Casimir inequalities for a spin-(½, 1, 1) Heisenberg strip with three sites and one pentagon per cell

Each cell n ∈ ℤ has spins aₙ, bₙ and cₙ of lengths ½, 1 and 1 (ħ = 1), and

H = Σₙ [aₙ·cₙ + bₙ·aₙ₊₁ + aₙ·aₙ₊₁ + cₙ·bₙ₊₁].

Bound the ground-state energy per cell, e, in exact rationals by adding angular momenta.

Bounds and percentage ranges are rounded outwards (lower ends down, upper ends up), but a fraction's decimal after ≈ is rounded to the nearest. The gap and percentages come from the printed bounds.

Averaged over n, let x = ⟨aₙ·cₙ + bₙ·aₙ₊₁⟩/2, y = ⟨aₙ·aₙ₊₁⟩ and z = ⟨cₙ·bₙ₊₁⟩, so that e = 2x + y + z. A block here is two groups of spins, with one coupling inside each and one between them. The pairs in a group of total length A add up to [A(A + 1) − Σs(s + 1)]/2, and groups of lengths A ≥ B have a scalar product in [−B(A + 1), AB]. A block's lowest level, averaged over its images under the lattice's symmetries, is a linear inequality on the means, and a linear program combines these.

Single bonds give x ≥ −1, y ≥ −3/4 and z ≥ −2, so e ≥ −2 − 3/4 − 2 = −19/4 = −4.75.

Blocks of three spins:
- a₂·(b₁ + c₂) ≥ −½×(2 + 1), so x ≥ −3/4 (the last optimum had −1).
- c₁·(a₁ + b₂) ≥ −1×(3/2 + 1), so x + z ≥ −5/2 (was −3).
- a₂·(a₁ + a₃) ≥ −½×(1 + 1), so y ≥ −1/2 (was −3/4).
Then e = x + (x + z) + y ≥ −3/4 − 5/2 − 1/2 = −15/4 = −3.75. An optimal point is x = −3/4, y = −1/2, z = −7/4.

Blocks of four spins:
- a₂·(a₁ + b₁ + c₂) ≥ −½×(5/2 + 1), so 2x + y ≥ −7/4 (was −2).
- a₂·(a₁ + b₁ + a₃) ≥ −½×(2 + 1), so x + 2y ≥ −3/2 (was −7/4).
Then e = (1/3)(2x + y) + (1/3)(x + 2y) + (x + z) ≥ −7/12 − 1/2 − 5/2 = −43/12 ≈ −3.5833. An optimal point is x = −2/3, y = −5/12, z = −11/6.

Blocks of five spins:
- a₂·(a₁ + b₁ + c₂ + a₃) ≥ −½×(3 + 1), so x + y ≥ −1 (was −13/12).
Then e = (x + y) + (x + z) ≥ −1 − 5/2 = −7/2 = −3.5. An optimal point is x = −1/2, y = −1/2, z = −2. Such blocks of six gain nothing in x, y and z alone.

Bring in the uncoupled p = ⟨aₙ·bₙ + cₙ·aₙ₊₁⟩/2, q = ⟨bₙ·cₙ₊₁⟩, r = ⟨aₙ·cₙ₊₁ + bₙ·aₙ₊₂⟩/2 and t = ⟨aₙ·aₙ₊₂⟩, which must cancel in the end:
- With a₁ + b₁ + c₂ of length ½, 3/2 or 5/2, 5 a₂·(a₁ + b₁ + c₂) + a₁·b₁ + a₁·c₂ + b₁·c₂ is at least −15/4 − 2 = −23/4, −25/4 − 1/2 = −27/4 or −35/4 + 2 = −27/4, so 10x + 5y + p + q + r ≥ −27/4.
- With a₁ + b₁ + c₂ + a₃ of length 0, 1, 2 or 3, 6 a₂·(a₁ + b₁ + c₂ + a₃) + a₁·b₁ + a₁·c₂ + a₁·a₃ + b₁·c₂ + b₁·a₃ + c₂·a₃ is at least 0 − 11/4 = −11/4, −6 − 7/4 = −31/4, −9 + 1/4 = −35/4 or −12 + 13/4 = −35/4, so 12x + 12y + 2p + q + 2r + t ≥ −35/4.
- With c₁ + b₂ of length 0, 1 or 2, −2 a₂·(c₁ + b₂) + c₁·b₂ is at least 0 − 2 = −2, −1 − 1 = −2 or −2 + 1 = −1, so z − 4p ≥ −2.
- With a₁ + b₁ of length ½ or 3/2, −3 c₂·(a₁ + b₁) + 2 a₁·b₁ is at least −3/2 − 2 = −7/2 or −9/2 + 1 = −7/2, so 2p − 3q − 3r ≥ −7/2.
- With a₁ + b₁ and c₂ + a₃ of lengths (½, ½), (½, 3/2), (3/2, ½) or (3/2, 3/2), −3 (a₁ + b₁)·(c₂ + a₃) + a₁·b₁ + 3 c₂·a₃ is at least −3/4 − 1 − 3 = −19/4, −9/4 − 1 + 3/2 = −7/4, −9/4 + 1/2 − 3 = −19/4 or −27/4 + 1/2 + 3/2 = −19/4, so 4p − 3q − 6r − 3t ≥ −19/4.
Then e = (1/71)(10x + 5y + p + q + r) + (11/142)(12x + 12y + 2p + q + 2r + t) + (66/71)(x + z) + (5/71)(z − 4p) + (1/213)(2p − 3q − 3r) + (11/426)(4p − 3q − 6r − 3t) ≥ −27/284 − 385/568 − 165/71 − 10/71 − 7/426 − 209/1704 = −959/284 ≈ −3.3768. An optimal point is x = −103/142, y = −43/284, z = −126/71, p = 4/71, q = 57/71, r = 57/142, t = 15/284.

All two-group blocks of up to six among seven consecutive spins (ordered a₁, b₁, c₁, a₂, …), with 12 unknowns, give e ≥ −3.3520 from 11 inequalities, a separate certificate that is not printed. The uncoupled p, q, r and t were picked with hindsight, by trying subsets of the means in this program's certificate.

From above, take products of blocks in which two groups at full length are coupled to their least total spin. The projection theorem gives the moments, and a bond between blocks has their product. Periods of 1, 2 and 3 cells were searched.
- Single spins, repeated every three cells: point a₁, a₂, b₂, b₃, c₃ up and b₁, c₁, c₂, a₃ down. Then x = (−5×1/2 + 1/2)/6 = −1/3, y = (1/4 − 2×1/4)/3 = −1/12 and z = −1, so e ≤ −7/4 = −1.75.
- Pairs, repeated every two cells: couple a₁ with a₂ to a singlet, so that ⟨a₁·a₂⟩ = −3/4; couple c₁ with b₂ to a singlet, so that ⟨c₁·b₂⟩ = −2; likewise c₂ with b₃. Then x = 0, y = (−3/4 + 0)/2 = −3/8 and z = −2, so e ≤ −19/8 = −2.375.
- Up to five spins, repeated every three cells: couple a₁ + b₂ (spin 3/2) with c₁ + a₃ (spin 3/2) to a singlet, so that, for example, ⟨a₁·a₃⟩ = −5/12, ⟨c₁·b₂⟩ = −5/3 and ⟨a₁·c₁⟩ = −5/6; couple a₂ + b₃ (spin 3/2) with c₂ to total spin ½, pointing up, so that ⟨a₂·c₂⟩ = −5/6, ⟨c₂·b₃⟩ = −5/3, ⟨aᶻ₂⟩ = 5/18, ⟨bᶻ₃⟩ = 5/9 and ⟨cᶻ₂⟩ = −1/3; couple c₃ with b₄ to a singlet, so that ⟨c₃·b₄⟩ = −2. Then x = (−3×5/6 + 3×0)/6 = −5/12, y = 0 and z = (−2×5/3 − 2)/3 = −16/9, so e ≤ −47/18 ≈ −2.6111.

Numerically, weighted clusters of 9 spins certify e ≥ −3.173 (0.3 s for the best cluster tried), and a matrix-product state of bond dimension 32 certifies e ≤ −3.022 (2 s). The gap between the rational bounds −3.3520 (from all two-group blocks) and −47/18 is 0.741, about 25% of |e| ≈ 3.022. By the numerical bounds, the rational lower bound's own error is 24 to 45% of that gap.

The matrix-product state has x = −0.648, y = −0.077, z = −1.650, p = 0.025, q = 0.563, r = 0.078 and t = −0.130 (uncertified). Its excess over −959/284, which includes its own error, is the sum of each inequality's slack times its multiplier:

inequality | slack | multiplier | product
10x + 5y + p + q + r ≥ −27/4 | 0.551 | 1/71 | 0.008
12x + 12y + 2p + q + 2r + t ≥ −35/4 | 0.689 | 11/142 | 0.053
x + z ≥ −5/2 | 0.202 | 66/71 | 0.188
z − 4p ≥ −2 | 0.250 | 5/71 | 0.018
2p − 3q − 3r ≥ −7/2 | 1.627 | 1/213 | 0.008
4p − 3q − 6r − 3t ≥ −19/4 | 3.083 | 11/426 | 0.080

These products, from the rounded means, add up to 0.355.

With coupling J on the z bonds, e = 2x + y + Jz. Leaving out the uncoupled pairs, the inequalities above give:

J | optimal x, y, z | e ≥
0 to 1 | −3/4, −1/4, −7/4 | −7/4 − (7/4)J
1 to 4 | −1/2, −1/2, −2 | −3/2 − 2J